Certifying the spin gap of an acyclic C₁₀H₁₂ non-Kekulé diradical in the Pariser–Parr–Pople model

The molecule is C₁₀H₁₂, with the SMILES [CH2]C(=C)C=C(C=C)C([CH2])=C. Its 10 carbons, numbered in that order, have one π orbital each, and the nine bonds are 1–2–3, 4–5–6–7, 8–9, 2–4, 5–8 and 8–10. The Hamiltonian is H = −t Σ hᵢⱼ + U Σ nᵢ↑nᵢ↓ + Σ Vᵢⱼ(nᵢ − 1)(nⱼ − 1), where hᵢⱼ = Σσ (c†ᵢσ cⱼσ + h.c.) hops along a bond. Here t = 2.4 eV and U = 8 eV. The geometry is idealized as flat, with bonds of 1.4 Å and 120° angles; 1–2–4–5, 2–4–5–8, 4–5–6–7 and 4–5–8–9 are trans. The last sum has each pair of atoms once. At r Å apart, Vᵢⱼ is the screened form U/(2√(1 + 0.6117r²)) rounded to 0.01 eV, which at the shortest distances gives 2.70 eV at 1.40 Å, 1.87 eV at 2.42 Å and 1.66 eV at 2.80 Å.

For 10 π electrons in this finite lattice model, E(S) is the lowest energy with total spin S. Which spin lies lowest, and by how much?

Bounds are rounded outwards (lower ones down, upper ones up). Gaps and ratios come from the rounded numbers.

The Hückel levels are ±5.170, ±3.961, ±2.851, ±1.137 and 0 (twice) eV, so 10 free electrons leave an open shell, with two in the two orbitals at 0 eV. That level is spanned by |1⟩ − |3⟩ and |9⟩ − |10⟩, which share no atom. Atoms 1, 3, 4, 6 and 8 form one sublattice, against five in the other, so Ovchinnikov's rule suggests S = 0. The table has the first four of the six possible spins.

S | multiplets | free electrons | E(S) ≤ (Lanczos vector)
0 | 19,404 | −26.24 | −16.538
1 | 29,700 | −26.24 | −16.487
2 | 12,375 | −23.96 | −15.225
3 | 1,925 | −18.26 | −11.658

The trial states suggest Δ = E(1) − E(0) ≈ 0.051 eV, but a positive lower bound on Δ needs a lower bound on E(1) above −16.538 eV. We minimize ⟨H⟩ over moments for which ⟨A†B⟩ is a positive semidefinite matrix, and verify the dual solution in interval arithmetic. The sector enters as ⟨A†Z⟩ = 0 for Z = Σnᵢ − 10 and the total Sᶻ − S and S⁺, which annihilate a multiplet's top state. Moments are averaged over particle–hole conjugation. Rung 0 draws A and B from 1, cᵢσ, nᵢ, nᵢ↑nᵢ↓, cᵢ↑cᵢ↓ and the spins Sᵢ, and each later rung adds a family, all together with adjoints, spin-rotated images and i ↔ j.

rung | added | moments | seconds | E(0) ≥ | E(1) ≥ | Δ ≥ | Δ ≤
0 | – | 215 and 380 | 0.4 | −26.238 | −26.238 | −9.700 | 9.751
1 | nᵢ↓cᵢ↑ on the 10 atoms | 280 and 515 | 0.4 | −18.730 | −18.294 | −1.756 | 2.243
2 | c†ᵢσ cⱼσ′ and cᵢσ cⱼσ′ on the 9 bonds | 535 and 1144 | 2.5 | −17.684 | −17.382 | −0.844 | 1.197
3 | Sᶻᵢcⱼ↑ + S⁻ᵢcⱼ↓ on the 9 bonds | 729 and 1532 | 5.3 | −17.040 | −16.885 | −0.347 | 0.553
4 | nᵢcⱼ↑ on the 9 bonds | 1023 and 2131 | 13 | −16.963 | −16.826 | −0.288 | 0.476
5 | c†ⱼ↓cᵢ↑cᵢ↓ on the 9 bonds | 1417 and 2930 | 25 | −16.907 | −16.773 | −0.235 | 0.420

No rung proves Δ > 0: the last leaves 0.286 eV between the bounds on E(1), which is 5.6 times the expected gap. The differences of each rung's two lower bounds, 0.436, 0.302, 0.155, 0.137 and 0.134 eV from rung 1 on, are only estimates. At rung 4, a rotation-invariant mixture with only ⟨S²⟩ ≥ 2 has 1023 moments and gives E(1) ≥ −16.974 eV, a loss of 0.148 eV. Keeping Sᶻ = 1 but dropping the condition on S⁺ gives −16.828 eV, a loss of 0.002 eV.

Some uncertified moments at rung 5, beside the trial states', are:

moment | S = 0, optimum | S = 0, trial | S = 1, optimum | S = 1, trial
⟨Sᶻ₁⟩ | 0.000 | 0.000 | 0.264 | 0.287
⟨Sᶻ₂⟩ | 0.000 | 0.000 | −0.053 | −0.068
⟨Sᶻ₃⟩ | 0.000 | 0.000 | 0.261 | 0.284
⟨Sᶻ₄⟩ | 0.000 | 0.000 | 0.032 | 0.007
⟨Sᶻ₅⟩ | 0.000 | 0.000 | 0.013 | −0.006
⟨Sᶻ₆⟩ | 0.000 | 0.000 | −0.001 | 0.003
⟨Sᶻ₇⟩ | 0.000 | 0.000 | 0.018 | −0.009
⟨Sᶻ₈⟩ | 0.000 | 0.000 | −0.057 | −0.070
⟨h₁₂⟩ | 1.127 | 1.153 | 1.128 | 1.160
⟨h₂₃⟩ | 1.128 | 1.159 | 1.132 | 1.167
⟨h₂₄⟩ | 0.886 | 0.791 | 0.863 | 0.761
⟨h₄₅⟩ | 1.304 | 1.372 | 1.294 | 1.393
⟨h₅₆⟩ | 0.830 | 0.777 | 0.848 | 0.780
⟨h₅₈⟩ | 0.788 | 0.708 | 0.756 | 0.674
⟨h₆₇⟩ | 1.561 | 1.599 | 1.541 | 1.598
⟨h₈₉⟩ | 1.159 | 1.176 | 1.166 | 1.185
electrons per orbital at −2.851 | 1.891 | 1.884 | 1.887 | 1.887
electrons per orbital at −1.137 | 1.746 | 1.752 | 1.698 | 1.767
electrons per orbital at 0.000 | 1.000 | 1.000 | 1.000 | 1.000
electrons per orbital at 1.137 | 0.254 | 0.248 | 0.302 | 0.233

For the plain Hubbard model on the same graph, in units of t, the first rungs give these lower bounds on Δ.

model | E(0) ≤ | E(1) ≤ | difference | rung 1 | rung 2 | rung 3 | rung 4
Hubbard, U = 1t | −8.898 | −8.890 | 0.008 | −0.130 | −0.120 | −0.038 | −0.030
Hubbard, U = 2t | −7.269 | −7.251 | 0.018 | −0.376 | −0.305 | −0.103 | −0.086
Hubbard, U = 4t | −5.020 | −4.994 | 0.026 | −0.689 | −0.532 | −0.195 | −0.173